Weighted cluster bounds for the extended Hubbard model on the zigzag ladder at n = 1/5

Spin-½ electrons move on an infinite one-dimensional lattice. The bonds are of two types:
  α (first neighbours): j–(j+1), with t = 1, V = 1
  β (second neighbours): j–(j+2), with t = 0.8, V = 0.8
Each site has four bonds.

  H = Σ_bonds [−t T_ij + V n_i n_j] + Σ_sites U d_i,

with T_ij = Σ_σ (c†_iσ c_jσ + h.c.), n_i = n_i↑ + n_i↓ and d_i = n_i↑ n_i↓. Here U = 4. There are n = 1/5 electrons per site, and e is the ground-state energy per site. How well do clusters of 2 to 8 sites bound e from below?

Bounds are rounded outwards (lower ones down, upper ones up), and levels are rounded down unless marked “about”; a tiny safety margin can shift even round values. Unless stated otherwise, gaps and percentages come from the printed numbers.

Single bonds. Sharing each site's terms equally among its bonds writes H − μ Σ n_i, with μ = −4, as a sum of two-site operators h.
  α, 1 per cell: h = −T_12 + n_1 n_2 + (d_1 + d_2) + (n_1 + n_2). Its covalent and even ionic singlets form [[3, −2], [−2, 3]]. With N = 0 to 4 electrons the lowest levels are 0, 0, 1, 5 and 10.
  β, 1 per cell: h = −0.8 T_12 + 0.8 n_1 n_2 + (d_1 + d_2) + (n_1 + n_2). Its covalent and even ionic singlets form [[2.8, −1.6], [−1.6, 3]]. The levels are 0, 0.2, 2.9 − 0.1√257 ≥ 1.2968, 4.8 and 9.2.
A cell has ⟨Σ n_i⟩ = 0.2, so e ≥ 0 + 0 − 4 × 0.2 = −0.8000.

Upper bounds come from trial states. Uncorrelated sites, filled at random so as to minimize just the on-site terms, have energy 0.072. A Hartree–Fock state with no appreciable local spins and about equal densities on all sites gives e ≤ −0.6141. Matrix-product states of bond dimension 16, 40 and 100 give e ≤ −0.6362, −0.6377 and −0.6379. A gap is the distance from a lower bound to −0.6379, relative to the energy 0.072 + 0.6379 = 0.7099 gained over the uncorrelated sites.

Anderson's clusters. Averaging a ground state over the lattice's symmetries keeps its energy and gives equivalent terms equal means. So if a cluster operator h has the same total coefficient, for each type of term, as one cell of H − μ Σ n_i, then e − 0.2μ = ⟨h⟩, which is at least the lowest level λ of h over all sectors of particle number and Sᶻ. Each bound has its own best μ, and a cluster's means refer to a mixture of the lowest states of h with the right density. The table gives the lower bound on e when each total is shared equally, and when the shares are optimized.
row | sites | shape | bonds | largest sector | equal weights | optimized | gap | seconds
(a) | 0 1 2 | triangle | 2α 1β | 9 | −0.7275 | −0.7201 | 12% | <0.1
(b) | 0 1 2 3 | two triangles | 3α 2β | 36 | −0.7350 | −0.7201 | 12% | <0.1
(c) | 0 1 2 3 4 | three triangles | 4α 3β | 100 | −0.7544 | −0.7201 | 12% | <0.1
(d) | 0 1 2 3 4 5 | four triangles | 5α 4β | 400 | −0.7217 | −0.6877 | 7.0% | 0.3
(e) | 0 1 2 3 4 5 6 | five triangles | 6α 5β | 1225 | −0.7073 | −0.6746 | 5.2% | 0.9
(f) | 0 1 2 3 4 5 6 7 | six triangles | 7α 6β | 4900 | −0.7017 | −0.6695 | 4.5% | 8
With equal weights (b) and (c) each lose to some smaller cluster. Optimized, (d) with 6 sites beats every equal-weight row.

Number the sites as listed, from 1. Row (a) has bonds α 12 23, β 13. Its optimized weights, at μ = −3.6, round to
  h = −(T_12 + T_23)/2 − 0.8 T_13 + 2.67(d_1 + d_3)/2 + 1.33 d_2 + (n_1 n_2 + n_2 n_3)/2 + 0.8 n_1 n_3 + 2.6(n_1 + n_3)/2 + n_2.
With 0, 1, 2, … electrons the lowest levels are about 0.000, 0.000, 0.80, 3.63, 7.37, 12.36, 18.40. The proved minimum gives e ≥ −0.0001 − 3.6 × 0.2 = −0.7201.

Row (d) has bonds α 12 23 34 45 56, β 13 24 35 46. Its optimized weights, at μ = −2.6, round to
  h = 0.09(T_12 + T_56)/2 − 0.34(T_23 + T_45)/2 − 0.75 T_34 − 0.63(T_13 + T_46)/2 − 0.17(T_24 + T_35)/2 + 0.79(d_1 + d_6)/2 + 0.63(d_2 + d_5)/2 + 2.58(d_3 + d_4)/2 + 0.41(n_1 n_2 + n_5 n_6)/2 + 0.44(n_2 n_3 + n_4 n_5)/2 + 0.15 n_3 n_4 + 0.38(n_1 n_3 + n_4 n_6)/2 + 0.42(n_2 n_4 + n_3 n_5)/2 + 0.27(n_1 + n_6)/2 + 0.11(n_2 + n_5)/2 + 2.22(n_3 + n_4)/2.
The levels are about 0.00, −0.168, −0.166, 0.08, 0.41, 0.94, 1.57, 2.38, 3.29, 5.19, 7.56, 11.68, 16.40. The proved minimum gives e ≥ −0.1680 − 2.6 × 0.2 = −0.6880. A separate certificate, not shown, has less rounded coefficients, and its own minimum over all particle numbers gives −0.6877.

Row (e) has bonds α 12 23 34 45 56 67, β 13 24 35 46 57. In its certificate, at μ = −2.745, h is the sum over rows of the coefficient times the average of the operators.
operators | equal share | mean at equal shares (uncertified) | optimized coefficient, rounded
T_ij on α bonds, total −1:
  T_12, T_67 | 1/3 | 0.27 | 0.186
  T_23, T_56 | 1/3 | 0.44 | −0.287
  T_34, T_45 | 1/3 | 0.55 | −0.899
T_ij on β bonds, total −0.8:
  T_13, T_57 | 2/5 | 0.33 | −0.524
  T_24, T_46 | 2/5 | 0.45 | −0.104
  T_35 | 1/5 | 0.53 | −0.172
d_i, total 4:
  d_1, d_7 | 2/7 | 0.0005 | 0.488
  d_2, d_6 | 2/7 | 0.003 | 0.32
  d_3, d_5 | 2/7 | 0.01 | 2.232
  d_4 | 1/7 | 0.01 | 0.96
n_i n_j on α bonds, total 1:
  n_1 n_2, n_6 n_7 | 1/3 | 0.004 | 0.273
  n_2 n_3, n_5 n_6 | 1/3 | 0.02 | 0.378
  n_3 n_4, n_4 n_5 | 1/3 | 0.03 | 0.349
n_i n_j on β bonds, total 0.8:
  n_1 n_3, n_5 n_7 | 2/5 | 0.01 | 0.234
  n_2 n_4, n_4 n_6 | 2/5 | 0.02 | 0.288
  n_3 n_5 | 1/5 | 0.03 | 0.278
n_i, total 2.745:
  n_1, n_7 | 2/7 | 0.10 | 0.183
  n_2, n_6 | 2/7 | 0.18 | 0.013
  n_3, n_5 | 2/7 | 0.27 | 1.704
  n_4 | 1/7 | 0.29 | 0.845
The levels are about 0.00, −0.126, −0.126, −0.084, 0.07, 0.28, 0.60, 1.09, 1.66, 2.70, 4.01, 6.36, 9.34, 12.83, 16.69. The proved minimum gives e ≥ −0.1257 − 2.745 × 0.2 = −0.6747. A separate certificate with less rounded coefficients gives −0.6746. Equal weights let ⟨T_34⟩ exceed ⟨T_12⟩ by 0.28, and the optimum brings both to about 0.40.

Reweighting (e) gains 0.0327, or 47% of its gap at equal weights. By the unrounded bounds of separate runs, reweighting only n_i gives 92% of that gain, only T_ij gives 90%, only n_i n_j gives 41% and only d_i gives 23%. Reweighting all but n_i gives 98%, all but T_ij gives 99%, all but n_i n_j gives over 99% and all but d_i gives 98%.

The gap 0.0367 of (e) splits among the terms of H by the difference of their uncertified means:
term | coefficient per site | mean in the bound | in the best trial state | part of the gap
T_ij on α bonds | −1 | 0.3960 | 0.3883 | 0.008
T_ij on β bonds | −0.8 | 0.3890 | 0.3598 | 0.023
d_i | 4 | 0.0028 | 0.0030 | 0.001
n_i n_j on α bonds | 1 | 0.0106 | 0.0123 | 0.002
n_i n_j on β bonds | 0.8 | 0.0134 | 0.0172 | 0.003

Result: −0.6695 ≤ e ≤ −0.6379, a gap of 4.5%. The lower bound comes from row (f), by a separate certificate that is not shown. The best mean-field energy found, −0.6141, is too high by 0.0238 to 0.0554.